Bottom of the lowest band, from local energies, in a simple cubic lattice with space group P23

A particle in the infinite continuum has H = −∇² + V, where

V = 2 C₁ − 0.6 C₂
C₁ = sin x sin y sin z
C₂ = cos(2x + y) + cos(2x − y) + cyclic

Lengths are in units of a/2π and energies of (2πħ/a)²/2m, for a cube of side a. Reciprocal vectors G = (h, j, l) have integer entries, and |G|² = h² + j² + l². Bound the least energy E₀, which is measured from V's mean. “+ cyclic” adds the two images, under x → y → z → x, of all the terms before it in its sum.

Bounds are rounded outwards (lower ones down, upper ones up). Percentages come from the printed numbers.

Term by term V ≥ −(2×1 + 0.6×6) = −5.6, and subdividing the cell proves V ≥ v = −3.61. To improve on E₀ ≥ −3.61, write H = (∇ + ∇S)†·(∇ + ∇S) + ε, with S real and periodic. Here ε = V + ∇²S − |∇S|² is the local energy of exp(−S). The first term is nonnegative and annihilates exp(−S), so min ε ≤ E₀ ≤ max ε (Barta).

Build S from C₁ and C₂. Each symmetrized wave C below has −∇²C = tC, so its coefficient in ∇Cᵢ·∇Cⱼ is that in CᵢCⱼ times (tᵢ + tⱼ − t)/2.

wave | t | size at most
C₁ | 3 | 1
C₂ | 5 | 6
C₃ = cos 2x + cos 2y + cos 2z | 4 | 3
C₄ = cos 2x cos y cos z + cyclic | 6 | 3
C₅ = sin 2x sin y sin z + cyclic | 6 | 3
C₆ = cos(2x + 2y) + cos(2x − 2y) + cyclic | 8 | 6
C₇ = cos 2x cos 2y cos 2z | 12 | 1
C₈ = sin 3x sin 2y sin z + cyclic | 14 | 3
C₉ = cos 3x cos y cos 2z + cyclic | 14 | 3
C₁₀ = cos 4x + cos 4y + cos 4z | 16 | 3
C₁₁ = cos(4x + 2y) + cos(4x − 2y) + cyclic | 20 | 6

C₁² = 1/8 − (1/8) C₃ + (1/16) C₆ − (1/8) C₇, so |∇C₁|² = 3/8 − (1/8) C₃ − (1/16) C₆ + (3/8) C₇
C₁C₂ = −(1/2) C₅ + (1/2) C₈, so ∇C₁·∇C₂ = −(1/2) C₅ − (3/2) C₈
C₂² = 3 + C₃ + 4 C₄ + 4 C₉ + C₁₀ + (1/2) C₁₁, so |∇C₂|² = 15 + 3 C₃ + 8 C₄ − 8 C₉ − 3 C₁₀ − (5/2) C₁₁

For S = s₁C₁ + s₂C₂, ε has mean −0.375 s₁² − 15 s₂², and its terms include C₁ times 2 − 3 s₁ and C₂ times −0.6 − 5 s₂.

The coefficients 2/3 and −0.12 would make ∇²S cancel V. Tuned for a term-by-term estimate, S = 0.59 C₁ − 0.12 C₂ gives
ε = −0.3465375 + 0.23 C₁ + 0.0003125 C₃ − 0.1152 C₄ − 0.0708 C₅ + 0.02175625 C₆ − 0.1305375 C₇ − 0.2124 C₈ + 0.1152 C₉ + 0.0432 C₁₀ + 0.036 C₁₁.
The waves add up to at most 2.3785 in size, so E₀ ≥ −2.726.

Tuned for the true minimum, S = 0.47 C₁ − 0.099 C₂ gives
ε = −0.2298525 + 0.59 C₁ − 0.105 C₂ − 0.0017905 C₃ − 0.078408 C₄ − 0.04653 C₅ + 0.01380625 C₆ − 0.0828375 C₇ − 0.13959 C₈ + 0.078408 C₉ + 0.029403 C₁₀ + 0.0245025 C₁₁.
Subdivision proves −0.821 ≤ ε ≤ 0.68 everywhere.

Since min ε is concave in S, it can be maximized numerically, and then proved by subdivision. The listed waves join S in order of their terms' sizes in the last ε above. The shortfall is measured from the upper end of −0.3695 ≤ E₀ ≤ −0.3694, which Ritz's method and a Schur complement give in 548 fully symmetric functions (the ground state is positive, so it has that symmetry).

waves in S | rounded coefficients of C₁, C₂ | E₀ ≥ | relative shortfall | time
C₁ and C₂ | 0.47, −0.099 | −0.821 | 122% | 0.1 s
+ C₄, C₈ | 0.55, −0.11 | −0.579 | 57% | 5.7 s
+ C₅, C₉, C₁₁ | 0.60, −0.11 | −0.510 | 38% | 0.7 s
+ C₃, C₆, C₇, C₁₀ | 0.62, −0.12 | −0.450 | 22% | 0.8 s
+ 11 more from the previous row's ε | 0.63, −0.12 | −0.418 | 13% | 1.0 s

The dual of the first row minimizes the energy over densities subject only to the uncertainty relation ⟨−∇²⟩ ≥ (9/4) ⟨C₁⟩²/⟨3/8 − (1/8) C₃ − (1/16) C₆ + (3/8) C₇⟩ and those for other mixtures of C₁ and C₂. These means are uncertified:

mean of | relaxed density | ground state
C₁ | −0.25 | −0.16
C₂ | 1.4 | 0.7
−∇² | 0.52 | 0.34

Second-order perturbation theory gives −2²×(1/8)/3 − 0.6²×3/5 ≈ −0.3827, which is provably too low, by about 3.6% of |E₀|.